Ground-state conditions that use the Hamiltonian: 8 electrons in 6 orbitals of 1,2-dioxetane with its C1–C2 bond stretched to 2.10 Å

1,2-dioxetane (C₂H₄O₂, SMILES C1COO1, with its heavy atoms numbered from the left), with its C1–C2 bond stretched from 1.52 to 2.10 Å. Bond lengths in Å: C2–H7 1.08. We keep 8 electrons in 6 localized RHF/6-31G* orbitals, and freeze the other 24. Filled in the mean field: 1 = σ(C2–H7), 2 = p(O3), 3 = p(O4), 4 = σ(C1–C2). Empty: 5 = σ*(C1–C2), 6 = σ*(C2–H7).

H = Σ h_pq E_pq + ½ Σ (pq|rs)(E_pq E_rs − δ_qr E_ps), where E_pq = a_p†a_q + b_p†b_q, and a and b annihilate up and down electrons. Our bounds are for this finite model, defined by these rounded integrals, with h_pq = h_qp, (pq|rs) = (qp|rs) = (rs|pq) and all others zero. Repulsion integrals under 4 were replaced by their mean field. All energies are in millihartree.
h11 = −3127, h22 = −3112, h33 = −2970, h44 = −2796, h55 = −2505, h66 = −2183, h12 = −58, h13 = −6, h14 = −108, h15 = 63, h16 = −250, h23 = −72, h24 = 38, h25 = 13, h26 = 25, h34 = −38, h36 = 2, h45 = 223, h46 = −23, h56 = 13
(11|11) = 716, (11|22) = 279, (11|33) = 208, (11|44) = 360, (11|55) = 376, (11|66) = 647, (22|22) = 788, (22|33) = 334, (22|44) = 282, (22|55) = 290, (22|66) = 286, (33|33) = 788, (33|44) = 282, (33|55) = 290, (33|66) = 207, (44|44) = 514, (44|55) = 493, (44|66) = 353, (55|55) = 509, (55|66) = 370, (66|66) = 639
(14|14) = 18, (15|15) = 22, (16|16) = 155, (26|26) = 9, (45|45) = 159, (46|46) = 13, (56|56) = 18
(11|12) = −12, (11|16) = 12, (11|26) = 24, (11|35) = 6, (11|36) = −5, (11|45) = −121, (11|46) = 21, (11|56) = −6, (22|12) = 10, (22|16) = 41, (22|23) = −4, (22|25) = −23, (22|26) = −52, (22|45) = −39, (22|46) = −7, (22|56) = 8, (33|12) = 4, (33|14) = 7, (33|15) = −9, (33|16) = 18, (33|23) = −4, (33|26) = −12, (33|35) = −23, (33|36) = 8, (33|45) = 39, (44|14) = 26, (44|15) = −26, (44|16) = 66, (44|25) = 8, (44|26) = 7, (44|35) = 8, (44|46) = 5, (44|56) = −9, (55|12) = 4, (55|14) = 18, (55|15) = −20, (55|16) = 79, (55|25) = 9, (55|26) = 6, (55|35) = 9, (55|56) = −4, (66|12) = −10, (66|16) = −10, (66|26) = 25, (66|35) = 6, (66|36) = −5, (66|45) = −119, (66|46) = 17
(12|16) = 10, (14|15) = −19, (14|16) = 10, (14|45) = −7, (14|46) = 11, (14|56) = −14, (15|16) = −5, (15|46) = −12, (15|56) = 17, (16|26) = −7, (16|45) = −44, (16|46) = −8, (16|56) = 7, (24|45) = 7, (26|45) = −5, (34|45) = 7, (45|46) = −5, (45|56) = −4, (46|56) = −15

We want to raise a lower bound on the energy E of the lowest singlet by using that it is an eigenstate, and not just any state. The variational 2-RDM (two-electron reduced density matrix) lower bound, or bootstrap, is a semidefinite program. Its unknowns are the one- and two-body moments (expectation values), and it minimizes ⟨H⟩ under conditions that the true state meets. The moments that it finds, the minimizer, need not be those of any state. They can be taken real, and averaged over spin rotations. They obey the sum rules ⟨N⟩ = 8, ⟨E_pq N⟩ = 8⟨E_pq⟩ and ⟨S²⟩ = 0, with ⟨b_p†a_q S₊⟩ = 0 since S₊ = Σ a_p†b_p annihilates a singlet. The usual conditions are ⟨O†O⟩ ≥ 0 for every O that removes two electrons (the P condition), adds two (Q) or moves one (G), and each splits into a singlet and a triplet block by the spin of O. We first tried the removal, attachment and spin-flip conditions below on top of P, Q and G, with thresholds just under the exact ones, but together they closed under 1% of the gap. So, to give them more to do, we start with Q alone. At each step we try further conditions, going on to larger ones, up to a limit, if none gains much. We shortlist them by their results, and from that list keep the cheapest that gains at least nine tenths as much as the best.

For orbital 1, say, α1 = a1†a1, β1 = b1†b1, α1′ = 1 − α1, n1 = E11, m1 = 2 − n1, S1 is its spin, and s1 and d1 project on single and double occupation. A configuration lists the number of electrons in each orbital. The upper bound comes from a trial state, here the lowest singlet eigenvector, at −14311.869. Its main configurations, with their weights rounded down, are 222200 94.4%, 222020 4.5%, 022202 0.68%, 122111 0.18%, 022022 0.03%, 122120 0.03%. Numbers are computed in floating point unless they are called proved. Proved bounds are rounded outwards. Unproved energies and gains can be off by 1 in their last digit, as we round them so that they add up. Working uses the printed numbers, an expectation value given without working uses the unrounded moments, and a 0 may be a small number rounded.

Erdahl's T1 condition is ⟨O†O + OO†⟩ ≥ 0 for any sum O of products of three annihilators. The three-body terms cancel.
If O takes the state into sectors whose energies are all at least E + Δ, then ⟨O†[H, O]⟩ ≥ Δ⟨O†O⟩. With O a combination of single annihilators (removal) or creators (attachment), this is a matrix condition on the two-body moments, as in the extended Koopmans theorem. For spin flips, O is a combination of the a_p†b_q, and we add the same inequality for O†, which cancels the three-body terms.

We need proved thresholds Δ. The trial state proves E ≤ −14311.869, and P, Q, G and all of T1 prove these bounds on the neighbouring sectors, all rounded outwards.
Removing an electron gives a doublet, at least −13917.858. So removal energies are at least −13917.858 − (−14311.869) ≥ 394.
Adding an electron gives a doublet, at least −14074.872. So attachment energies are at least −14074.872 − (−14311.869) ≥ 236.
Flipping a spin gives a triplet, at least −14125.862. So spin-flip energies are at least −14125.862 − (−14311.869) ≥ 186.

Step 1. Q alone gives −14758.228, which leaves a gap of 446.359. We show a few of the moments, rounded, in units of 10⁻³. We mostly pick ones that differ a lot from the trial state's, or that a test below depends on.
moment | meaning | trial state | minimizer
d6 | σ*(C2–H7) doubly occupied | 8 | −977
n6 | electrons in σ*(C2–H7) | 17 | 19
n5n6 | electrons in σ*(C1–C2) times electrons in σ*(C2–H7) | 4 | 1803
S5·S6 | spin correlation of σ*(C1–C2) and σ*(C2–H7) | −1 | −1334
E54 | an electron from σ(C1–C2) to σ*(C1–C2) | −2 | −575
E54n5 | an electron from σ(C1–C2) to σ*(C1–C2), times electrons in σ*(C1–C2) | 1 | −572
E61E54 | electrons from σ(C2–H7) to σ*(C2–H7) and from σ(C1–C2) to σ*(C1–C2) | 67 | 439
Against the trial state, the minimizer changes the terms of H that move no electrons by −331.53. Among the others, it saves most on moving an electron from σ(C1–C2) to σ*(C1–C2) (−153.00).

The largest Δ at which each condition holds in the trial state is 403 for removal, 247 for attachment and 187 for spin flips, and in the minimizer 245, 376 and −13. That leaves out the eigenvectors of the right-hand side's matrix with eigenvalues under 0.0001.

At each step we search separately for broken removal, attachment and spin-flip inequalities, and reserve up to two numbered tests for them in this step, and up to one in each later step, even if other kinds of test promise more. To find the other numbered tests, we scan thousands of simple inequalities at the minimizer, and pick a few that it breaks, favouring short ones with a large estimated gain.

(1) This tests the energy of removing an electron from σ(C1–C2) and σ*(C1–C2), with O = b4 − b5. We write out the commutator's largest terms, with the moments as plain numbers, and add the others last.
⟨O†[H, O]⟩ = ⟨452 − 236.25 n5n6 − 509 d5 + 660 E54n5 + 480.5 E54n6 + 413.5 m4n5 − 519.5 n5 + …⟩ = 452 − 236.25(1.803) − 509(−0.7891) + 660(−0.572) + 480.5(0.5956) + 413.5(0.4033) − 519.5(0.2089) + 41.69 ≈ 436.29
⟨O†O⟩ = ⟨1 − ½ m4 + ½ n5 − E54⟩ = 1.5779
With Δ = 394, ⟨O†[H, O]⟩ − Δ⟨O†O⟩ = 436.29 − 394(1.5779) ≈ −185.4, which is impossible. The trial state gives 115.24. Mixing in 185.4/300.64 ≈ 62% of the trial state would repair it, so alone it can close at most that much of the gap.

(2) This tests the energy of flipping a spin in σ*(C2–H7), with O = a6†b6.
⟨[O†, [H, O]]⟩ = ⟨48 S5·S6 + 40 E64E56 + 44 E61E54 − 79 E61n5 + 20 E54n6 + 66 E61m4 + (104/3) S4·S6 + …⟩ = 48(−1.3337) + 40(0.5719) + 44(0.4389) − 79(−0.1991) + 20(0.5956) + 66(−0.1432) + (104/3)(−0.1418) + 1.21 ≈ −7.35
⟨O†O + OO†⟩ = ⟨n6 − 2 d6⟩ = 1.9732
With Δ = 186, ⟨[O†, [H, O]]⟩ − Δ⟨O†O + OO†⟩ = −7.35 − 186(1.9732) ≈ −374.37, which is impossible. The trial state gives 2.06.

(3) An orbital that is empty or doubly occupied acts as a spin ½ (Anderson's pseudospin), which adding a pair flips. W = ¼[(n1 − 1)(n6 − 1) + (E16² + E61²)] is a product of the pseudospins of σ(C2–H7) and σ*(C2–H7). It is ¼ or −¾ if neither is singly occupied, and otherwise 0. So W ≥ −¾(1 − s6).
⟨¾(1 − s6) + W⟩ = ⟨½ + ¼ m1 − ½ n6 + (3/2) d6 − ¼ m1n6 + ½ E61²⟩ = 500 + ¼(20) − ½(19) + (3/2)(−977) − ¼(33) + ½(−2) ≈ −979, which is impossible. The trial state gives 414.

T2 is like T1, but for products of a creator followed by two annihilators. Three sets in braces give the orbitals for each of O's three factors. We can ask that a few orbitals have a positive reduced density matrix, with only the electron numbers and spins that the other orbitals can complete. Its higher moments are new unknowns, shared with any other condition on those orbitals.
A condition's cost is its number of Lagrange multipliers: one for an equation or inequality, and r(r + 1)/2 for each spin block with r rows, which makes 2034 for P, Q and G. Its least eigenvalue is that of its matrix at the current minimizer, in the moments' units, with a row for each distinct product of operators. Its gain is the rise in the bound when we add it and solve again. A density matrix has a row for each allowed state. Higher moments are chosen to make the least eigenvalue as large as possible, even where kept conditions share them.
To search for good orbitals for a type of condition, we estimate the gains of many choices, solve with up to three of the most promising, and list the best. Other candidates may just take the orbitals of a numbered test. In all we solve with 15 conditions, and list 12. From a long list like this one we also drop some at random, but never the best of all.
condition | cost | least eigenvalue | gain
(1) alone | 1 | – | 24.896
(2) alone | 1 | – | 278.720
density matrix of {1,6} | 15 | −246 | 331.799
attachment energies ≥ 236 | 21 | – | 0.000
removal energies ≥ 394 | 21 | – | 79.907
(3) for every choice of orbitals | 30 | – | 227.739
triplet P | 120 | 0 | 0.000
T2 on {4,5}†{6}{1,2,5,6} | 126 | −1976 | 392.913
singlet P | 231 | −984 | 410.871
singlet G | 666 | −1984 | 441.456
triplet G | 666 | −992 | 411.812
spin-flip energies ≥ 186 | 666 | – | 380.153
We keep singlet P, and the gap falls to 35.488.

Step 2.
moment | meaning | trial state | minimizer
m1n5 | holes in σ(C2–H7) times electrons in σ*(C1–C2) | 5 | 106
m4n6 | holes in σ(C1–C2) times electrons in σ*(C2–H7) | 4 | 106
n5n6 | electrons in σ*(C1–C2) times electrons in σ*(C2–H7) | 4 | 98
E61² | a pair from σ(C2–H7) to σ*(C2–H7) | −170 | −341
E61E54 | electrons from σ(C2–H7) to σ*(C2–H7) and from σ(C1–C2) to σ*(C1–C2) | 67 | 609
With K = n5 + n6 electrons excited, ⟨K(K − 1)⟩/⟨K⟩ would be 1 for double excitations alone. It is 1.03 in the trial state and 2.47 in the minimizer, whose excitations come in larger bunches.

T2′ extends T2 by letting each of its two squares add its own single annihilators, on any of the same orbitals, to O.
(4) This tests the amplitude for moving a pair from σ(C1–C2) to σ*(C1–C2) with the T2′ operators u = a4†a1a5, v = α1′a6 and w = b5†a1b4, writing (u,v) for ⟨u†v + vu†⟩.
(u,u) = ⟨α1α4′α5 + α1′α4α5′⟩ = ⟨α1′ − α1′α4′ − α1′α5 + α4′α5⟩ = 27 − 26 − 26 + 44 = 19
(v,v) = ⟨α1′α6 + α1′α6′⟩ = ⟨α1′⟩ = 27
(w,w) = ⟨α1β4β5′ + α1′β4′β5⟩ = ⟨1 − α1′ − β4′ − β5 + α1′β4′ + α1′β5 + β4′β5⟩ = 1000 − 27 − 44 − 45 + 23 + 27 + 44 = 978
(u,v) = ⟨a4†a6†a5a1⟩ = −3
(u,w) = ⟨a5†b5†b4a4⟩ = −214
(v,w) = ⟨−a6†b5†b4a1⟩ = −146
For O = 5u + 3v + w, (O,O) = 25(19) + 9(27) + 978 + 30(−3) + 10(−214) + 6(−146) = −1410, which is impossible. The trial state gives 357. So alone it can close at most 1410/1767 ≈ 80% of the gap.

(5) This tests the amplitude for moving two electrons from σ(C2–H7) and σ(C1–C2) to σ*(C1–C2) and σ*(C2–H7) with the T1 operators u = b4a5a6 and v = a1a4b4.
(u,u) = ⟨β4α5α6 + β4′α5′α6′⟩ = ⟨β4′ − β4′α5 − β4′α6 + α5α6⟩ = 44 − 44 − 26 + 26 = 0
(v,v) = ⟨α1α4β4 + α1′α4′β4′⟩ = ⟨1 − α1′ − α4′ − β4′ + α1′α4′ + α1′β4′ + α4′β4′⟩ = 1000 − 27 − 44 − 44 + 26 + 23 + 48 = 982
(u,v) = ⟨a5†a6†a4a1⟩ = −158
For O = 9u + v, (O,O) = 81(0) + 982 + 18(−158) = −1862, which is impossible. The trial state gives 795.

The stability condition is ⟨[O†, [H, O]]⟩ ≥ 0 for every combination O of the E_pq, which keeps N and S and so can't lower the energy.
We solve with 16 conditions, and list 13.
condition | cost | least eigenvalue | gain
(4) alone | 1 | – | 11.103
(5) with any coefficients | 3 | −25 | 14.034
(4) with any coefficients | 6 | −47 | 13.641
attachment energies ≥ 236 | 21 | – | 0.000
removal energies ≥ 394 | 21 | – | 0.000
T1 on {4}{1,5}{4,6} | 24 | −47 | 16.155
T2′ on {1,4}†{5}{5,6} | 108 | −53 | 19.616
triplet P | 120 | 0 | 0.000
T2 on {1,6}†{4,5}{4,5,6} | 157 | −78 | 27.262
triplet G | 666 | −8.9 | 1.006
singlet G | 666 | −186 | 32.067
stability condition | 666 | – | 0.000
spin-flip energies ≥ 186 | 666 | – | 0.000
The last addition has cut the gain of removal energies ≥ 394 from 79.907 to 0.000. We keep singlet G, and the gap falls to 3.421.

Step 3. The unit is now 10⁻⁴.
moment | meaning | trial state | minimizer
m4n6 | holes in σ(C1–C2) times electrons in σ*(C2–H7) | 39 | 311
n5n6 | electrons in σ*(C1–C2) times electrons in σ*(C2–H7) | 36 | 310
S1·S5 | spin correlation of σ(C2–H7) and σ*(C1–C2) | 4 | 22
E61² | a pair from σ(C2–H7) to σ*(C2–H7) | −1696 | −1934
E51E64 | electrons from σ(C2–H7) to σ*(C1–C2) and from σ(C1–C2) to σ*(C2–H7) | 119 | 1210
⟨K(K − 1)⟩/⟨K⟩ is 1.52, against 1.03 in the trial state.

(6) This tests the energy of flipping a spin in σ*(C1–C2) and σ*(C2–H7), with O = a5†b5 + a6†b6.
⟨[O†, [H, O]]⟩ = ⟨−(128/3) E51E64 + (128/3) E61E54 + (352/3) E61E45 + (176/3) E41E65 + (1240/3) S1·S6 + 424 S4·S5 − 79 E61n5 + …⟩ = −(128/3)(0.121) + (128/3)(0.0676) + (352/3)(−0.0207) + (176/3)(0.0224) + (1240/3)(−0.0009) + 424(−0.0008) − 79(−0.0031) + 0.34 ≈ −3.52
⟨O†O + OO†⟩ = ⟨n5 + n6 − 2 d5 − 2 d6 + (8/3) S5·S6⟩ = −0.0034
With Δ = 186, ⟨[O†, [H, O]]⟩ − Δ⟨O†O + OO†⟩ = −3.52 − 186(−0.0034) ≈ −2.89, which is impossible. The trial state gives 0.89. So alone it can close at most 2.89/3.78 ≈ 76% of the gap.

(7) The spin of σ*(C1–C2) can couple to σ(C2–H7) only while that holds one electron, and S1·S5 is −¾ in a singlet and ¼ in a triplet. So S1·S5 ≤ ¼ s1.
⟨¼ s1 − S1·S5⟩ = ¼(12) − 22 = −19, which is impossible. The trial state gives 1.9.

We solve with 12 conditions, and list 10.
condition | cost | least eigenvalue | gain
(6) alone | 1 | – | 0.566
attachment energies ≥ 236 | 21 | – | 0.000
removal energies ≥ 394 | 21 | – | 0.000
T2′ on {1}†{1}{5} | 22 | −25 | 0.374
(7) for every choice of orbitals | 30 | – | 0.466
triplet P | 120 | 0.28 | 0.000
T2 on {1,6}†{4,5}{4,5,6} | 157 | −131 | 2.252
T2 on {1,4,5,6}†{5}{4,6} | 172 | −31 | 1.544
spin-flip energies ≥ 186 | 666 | – | 0.610
triplet G | 666 | −144 | 2.097
The last addition has raised the gain of spin-flip energies ≥ 186 from 0.000 to 0.610. We keep T2 on {1,6}†{4,5}{4,5,6}, and the gap falls to 1.169.

Step 4.
moment | meaning | trial state | minimizer
m3 | holes in p(O4) | 3 | 5
m1n5 | holes in σ(C2–H7) times electrons in σ*(C1–C2) | 46 | 118
m4n5 | holes in σ(C1–C2) times electrons in σ*(C1–C2) | 1853 | 1879
n5n6 | electrons in σ*(C1–C2) times electrons in σ*(C2–H7) | 36 | 107
E61² | a pair from σ(C2–H7) to σ*(C2–H7) | −1696 | −1738
Against the trial state, the minimizer changes the terms of H that move no electrons by +1.63. Among the others, it saves most on moving a pair from σ(C2–H7) to σ*(C2–H7) (−0.65), then a pair from σ(C2–H7) to σ*(C1–C2) (−0.65), then two electrons from σ(C2–H7) and σ(C1–C2) to σ*(C1–C2) and σ*(C2–H7) (−0.64).

(8) This tests the energy of adding an electron to p(O3), p(O4) and σ(C1–C2), with O = −6 a2† + 14 a3† + a4†.
⟨O†[H, O]⟩ = ⟨12001 E43 − 5481 E43n5 − 606 m4 + 206.75 m4n5 − 79.5 E54² + 5572 m4E43 − 4697 E42 + …⟩ = 12001(0.0059) − 5481(0.0118) − 606(0.095) + 206.75(0.1879) − 79.5(−0.4178) + 5572(0.0057) − 4697(−0.0064) + (−81.01) ≈ 1.43
⟨O†O⟩ = ⟨18 m2 + 98 m3 + ½ m4 + 84 E32 + 6 E42 − 14 E43⟩ = 0.0435
With Δ = 236, ⟨O†[H, O]⟩ − Δ⟨O†O⟩ = 1.43 − 236(0.0435) ≈ −8.84, which is impossible. The trial state gives 3.59. So alone it can close at most 8.84/12.43 ≈ 71% of the gap.

(9) This tests the amplitude for moving a pair from σ(C2–H7) to σ(C1–C2) with the T1 operators u = a4b4a5, v = a1b4a6 and w = a1b1a5.
(u,u) = ⟨α4β4α5 + α4′β4′α5′⟩ = ⟨α5 + α4′β4′ − α4′α5 − β4′α5⟩ = 482 + 462 − 472 − 467 = 5
(v,v) = ⟨α1β4α6 + α1′β4′α6′⟩ = ⟨α6 + α1′β4′ − α1′α6 − β4′α6⟩ = 89 + 26 − 86 − 25 = 4
(w,w) = ⟨α1β1α5 + α1′β1′α5′⟩ = ⟨α5 + α1′β1′ − α1′α5 − β1′α5⟩ = 482 + 83 − 27 − 32 = 506
(u,v) = ⟨a1†a6†a5a4⟩ = 1
(u,w) = ⟨a4†b4†b1a1⟩ = 59
(v,w) = ⟨a6†b4†b1a5⟩ = 47
For O = 6u + 5v − w, (O,O) = 36(5) + 25(4) + 506 + 60(1) − 12(59) − 10(47) = −332, which is impossible. The trial state gives 110.

We solve with 14 conditions, and list 10.
condition | cost | least eigenvalue | gain
(8) alone | 1 | – | 0.011
(9) with any coefficients | 6 | −6.1 | 0.117
removal energies ≥ 394 | 21 | – | 0.000
attachment energies ≥ 236 | 21 | – | 0.017
T1 on {1,4}{1,4}{5,6} | 39 | −8.7 | 0.161
triplet P | 120 | 1.3 | 0.000
T2′ on {1}†{1,6}{4,5} | 146 | −13 | 0.101
T2 on {1,6}†{1,6}{4,5} | 172 | −16 | 0.329
spin-flip energies ≥ 186 | 666 | – | 0.003
triplet G | 666 | −23 | 0.332
The last addition has raised the gain of attachment energies ≥ 236 from 0.000 to 0.017. We keep T2 on {1,6}†{1,6}{4,5}, and the gap falls to 0.840.

Step 5.
moment | meaning | trial state | minimizer
m3 | holes in p(O4) | 3 | 4
m1n5 | holes in σ(C2–H7) times electrons in σ*(C1–C2) | 46 | 83
m1n6 | holes in σ(C2–H7) times electrons in σ*(C2–H7) | 314 | 329
n5n6 | electrons in σ*(C1–C2) times electrons in σ*(C2–H7) | 36 | 71
E51E64 | electrons from σ(C2–H7) to σ*(C1–C2) and from σ(C1–C2) to σ*(C2–H7) | 119 | 222

(10) This tests the energy of adding an electron to p(O4) and σ(C1–C2), with O = 20 a3† + a4†.
⟨O†[H, O]⟩ = ⟨17479 E43 − 7830 E43n5 − 606 m4 + 7960 m4E43 + 58000 m3n5 + 206.75 m4n5 − 107180 m3 + …⟩ = 17479(0.00528) − 7830(0.01046) − 606(0.09443) + 7960(0.00514) + 58000(0.00067) + 206.75(0.18683) − 107180(0.00035) + (−33.5) ≈ 0.551
⟨O†O⟩ = ⟨200 m3 + ½ m4 − 20 E43⟩ = 0.01185
With Δ = 236, ⟨O†[H, O]⟩ − Δ⟨O†O⟩ = 0.551 − 236(0.01185) ≈ −2.246, which is impossible. The trial state gives 0.64. So alone it can close at most 2.246/2.886 ≈ 78% of the gap.

(11) This tests the amplitude for moving a pair from σ(C2–H7) to σ(C1–C2) with the T1 operators u = a1b1a6, v = a4b4a5, w = a1a4b6 and x = a4b4a6.
(u,u) = ⟨α1β1α6 + α1′β1′α6′⟩ = ⟨α6 + α1′β1′ − α1′α6 − β1′α6⟩ = 89 + 80 − 85 − 80 = 4
(v,v) = ⟨α4β4α5 + α4′β4′α5′⟩ = ⟨α5 + α4′β4′ − α4′α5 − β4′α5⟩ = 479 + 459 − 469 − 465 = 4
(w,w) = ⟨α1α4β6 + α1′α4′β6′⟩ = ⟨β6 + α1′α4′ − α1′β6 − α4′β6⟩ = 89 + 12 − 80 − 18 = 3
(x,x) = ⟨α4β4α6 + α4′β4′α6′⟩ = ⟨α6 + α4′β4′ − α4′α6 − β4′α6⟩ = 89 + 459 − 15 − 18 = 515
(u,v) = 0
(u,w) = ⟨−a4†b6†b1a6⟩ = 0
(u,x) = ⟨a4†b4†b1a1⟩ = 51
(v,w) = ⟨a1†b6†b4a5⟩ = 5
(v,x) = ⟨a6†a5 − a6†a5α4′ − a6†a5β4′⟩ = −16 − (−17) − (−17) = 18
(w,x) = ⟨a6†b4†b6a1⟩ = 0
For O = 9u + 8v − 7w − x, (O,O) = 81(4) + 64(4) + 49(3) + 515 + 144(0) − 126(0) − 18(51) − 112(5) − 16(18) + 14(0) = −524, which is impossible. The trial state gives 210.

Braces limit O to some orbitals.
We solve with 22 conditions, and list 12.
condition | cost | least eigenvalue | gain
(10) alone | 1 | – | 0.002
(11) with any coefficients | 10 | −2.6 | 0.050
removal energies ≥ 394 | 21 | – | 0.000
attachment energies ≥ 236 | 21 | – | 0.003
T1 on {1,4}{1,4}{5,6} | 39 | −3.7 | 0.081
density matrix of {1,5,6} | 91 | −0.90 | 0.236
triplet P | 120 | 0.86 | 0.000
T1 on {1,4,5,6} | 220 | −9.2 | 0.496
T2 on {1,4,5,6}†{1}{4,5,6} | 378 | −7.0 | 0.186
T2′ on {1,5,6}†{6}{1,4,5} | 396 | −6.5 | 0.123
spin-flip energies ≥ 186 | 666 | – | 0.000
triplet G | 666 | −17 | 0.159
We keep T1 on {1,4,5,6}, and the gap falls to 0.344.

How much does the threshold matter? The least spin-flip energy, from the sectors' lowest eigenvalues, is 186.3. We impose the spin-flip condition with several thresholds, valid or not.
Δ | bound at the start | with our other additions
136 | −14396.223 | −14312.213
186 | −14378.075 | −14312.213
191 | −14376.339 | −14310.367
216 | −14365.084 | over 100 above the trial state
286 | over 100 above the trial state | over 100 above the trial state
From Δ = 191 on, a result lies above the trial state's −14311.869. So a threshold that is only guessed can give a false bound.

Our five additions cost 1446. Leaving out each addition in turn would lose 0.176, 2.292, 0.000, 0.000 and 0.496. So T2 on {1,6}†{1,6}{4,5}, for one, could now be dropped. For comparison, P, Q and G leave 1.324 alone, or 0.001 with all of T2′.

For the conditions that we kept, the Lagrange multipliers write H as a constant plus terms with nonnegative expectation values (a sum-of-squares certificate, too long to print). Rounding them and the trial state, checking in exact arithmetic and rounding the result outwards proves −14312.214 ≤ E ≤ −14311.869.
Evaluating the certificate in the trial state shows where the remaining gap is, rounded so as to add up: 0.068 in Q, 0.034 in singlet P, 0.133 in singlet G, 0.002 in T2 on {1,6}†{1,6}{4,5} and 0.107 in T1 on {1,4,5,6}. The other condition has under 0.001.